Temple's bound for H₇⁶⁺ as a piece of the honeycomb lattice

Nuclei 1–7, each of charge 1, are fixed in the xy plane at (0,0), (0,4), (2,0), (2,2), (2,4), (3,1) and (3,3), with x in units of 1.25 and y in units of 1.25√3. An electron in ℝ³, at distances r₁, …, r₇ from them, has H = −½Δ − 1/r₁ − … − 1/r₇ in atomic units. We enclose its ground energy E from a trial function's mean ⟨H⟩ and variance σ².

Bounds are rounded outwards (lower ones down, upper ones up), and gaps come from the printed numbers. Each basis's ⟨H⟩ and Eckart's numerator are rounded up, and ρ and Eckart's denominator down.

The point group C₂v makes the sites within {1,2}, {3,5} and {6,7} equivalent. The distances, which the sums use unrounded, are
site | to 1 | to 2 | to 3 | to 4 | to 5 | to 6 | to 7 | others' charge/distance, summed | ⟨H⟩ in its 1s orbital
1 | 0 | 8.66 | 2.5 | 5 | 9.01 | 4.33 | 7.5 | 1.19 | −1.68
3 | 2.5 | 9.01 | 0 | 4.33 | 8.66 | 2.5 | 6.61 | 1.41 | −1.89
4 | 5 | 5 | 4.33 | 0 | 4.33 | 2.5 | 2.5 | 1.66 | −2.14
6 | 4.33 | 7.5 | 2.5 | 2.5 | 6.61 | 0 | 4.33 | 1.55 | −2.03

The ground state has no node, so the group leaves it unchanged, and all trial functions below are invariant too. If ρ is at most the next level of that symmetry, then ⟨(H−E)(H−ρ)⟩ ≥ 0, so E ≥ ⟨H⟩ − σ²/(ρ − ⟨H⟩) once ⟨H⟩ < ρ. Birman–Schwinger with N Sturmian shells on each of the 7 sites and a bounded tail certifies these floors under the first three such levels:
N | lowest | second | third | time
2 | −4.52 | −4.51 | −4.50 | 20 ms
4 | −2.69 | −2.60 | −2.49 | 20 ms
6 | −2.35 | −2.17 | −2.00 | 60 ms
8 | −2.28 | −2.04 | −1.84 | 0.2 s
12 | −2.247 | −1.968 | −1.774 | 2.3 s
So take ρ = −1.97.

As a first trial function u, add up
e^(−rᵢ²) for i = 1,2;
2e^(−rᵢ²) for i = 3,5;
3e^(−0.12r₄²) + 10e^(−r₄²);
6e^(−rᵢ²) for i = 6,7.
With T = −½Δ and V = T − H, normalized u has ⟨T⟩ = 0.538, ⟨V⟩ = 2.695, ‖Tu‖² = 1.065, 2⟨Tu,Vu⟩ = 4.147 and ⟨V²⟩ = 8.268. So ⟨H⟩ is in [−2.158, −2.157] and σ² = ‖Hu‖² − ⟨H⟩² ≈ 1.065 − 4.147 + 8.268 − 4.654, from unrounded integrals, is at most 0.532, which gives E ≥ −2.158 − 0.532/0.187 ≥ −5.01.

Now give each site Gaussians with exponents 0.025×2.5ʲ, j = 0–31 for s, 1–10 for p, 1–6 for d and 2–4 for f, and keep their combinations of that symmetry; the interval integrals take 14 s. Temple uses the Ritz vector, and Lehmann's bound is Temple's maximized over the basis, which grows in j or in angular momentum, whichever gives the smaller σ². The split is the percentage of σ² within 0.12 of a site, from 0.12 to 1.2, and beyond 1.2 (uncertified).
basis | size | ⟨H⟩ | σ² ≤ | split | Temple | Lehmann | its gap/(−E)
s, j≤3 | 16 | −2.177 | 0.343 | 38/52/10 | −3.84 | −3.68 | 67%
s, j≤6 | 28 | −2.224 | 0.229 | 81/15/4 | −3.13 | −2.98 | 34%
s, j≤10 | 44 | −2.226 | 0.0611 | 68/15/17 | −2.47 | −2.45 | 10%
s, j≤15 | 64 | −2.2264 | 0.0237 | 19/38/43 | −2.319 | −2.313 | 3.9%
sp, j≤15 | 134 | −2.2381 | 0.00668 | 63/14/23 | −2.264 | −2.263 | 1.1%
sp, j≤20 | 154 | −2.2381 | 0.00292 | 15/32/53 | −2.249 | −2.249 | 0.49%
spd, j≤20 | 220 | −2.23906 | 0.000632 | 68/17/15 | −2.2415 | −2.2413 | 0.10%
spd, j≤25 | 240 | −2.239061 | 0.000257 | 22/41/37 | −2.24002 | −2.23984 | 0.035%
spdf, j≤25 | 282 | −2.239089 | 7.44×10⁻⁵ | 65/17/18 | −2.23937 | −2.23932 | 0.010%
spdf, j≤31 | 306 | −2.2390896 | 3.34×10⁻⁵ | 23/37/40 | −2.239214 | −2.239169 | 0.0035%
In the last row Temple's bound is 3.34×10⁻⁵/0.269 ≈ 0.00012 under ⟨H⟩, and beats the Sturmian floor −2.247.

Raising the top exponent from 6.1 to 238 divides σ² by 3.7 and lifts Temple's bound by 0.66, while the unrounded ⟨H⟩ moves by 0.002. A missing cusp costs variance in proportion to (charge × ψ)² at the site. The best ψ has |ψ| = 0.023 at {1,2}, |ψ| = 0.090 at {3,5}, |ψ| = 0.45 at {4} and |ψ| = 0.26 at {6,7}, which, counting every site, predicts shares of <1%, 5%, 57% and 38%; within 0.12 of the sites, the row s, j≤6 has <1%, 4%, 58% and 37%.

Leaving out some of the 306 functions moves the two unrounded bounds as follows:
left out | ⟨H⟩ rises by | Lehmann falls by
j>10 | 6.3×10⁻⁶ | 0.14
exponents up to 0.0625 | 1.5×10⁻⁶ | 1.1×10⁻⁵
p | 0.00043 | 0.0085
d | 0.00037 | 0.0046
f | 2.8×10⁻⁵ | 0.00052
those on {1,2} | 0.00019 | 0.00043
those on {3,5} | 0.0025 | 0.0020
those on {4} | 0.034 | 0.037
those on {6,7} | 0.023 | 0.095

The second level's floor from N = 4, −2.60, is under E itself and can't serve as ρ. With ρ = −2.17 from N = 6, Temple's last gap would be 0.00048 in place of 0.00012. Ignoring symmetry, ρ couldn't exceed the first excited level, about −2.082 (uncertified), which would widen the gap at least 1.7-fold. Lehmann's method with two levels under ρ = −1.78 gives E ≥ −2.239136. Its floor for the second level of this symmetry, with the second Ritz value, puts that level in [−1.950941, −1.950841], which is [0.28814, 0.28830] above E. By Eckart's inequality, at most (⟨H⟩ − E)/(ρ − E) ≤ 4.7×10⁻⁵/0.269 ≤ 0.00018 of the last Ritz vector's squared norm lies outside the true state. Altogether −2.239136 ≤ E ≤ −2.2390896.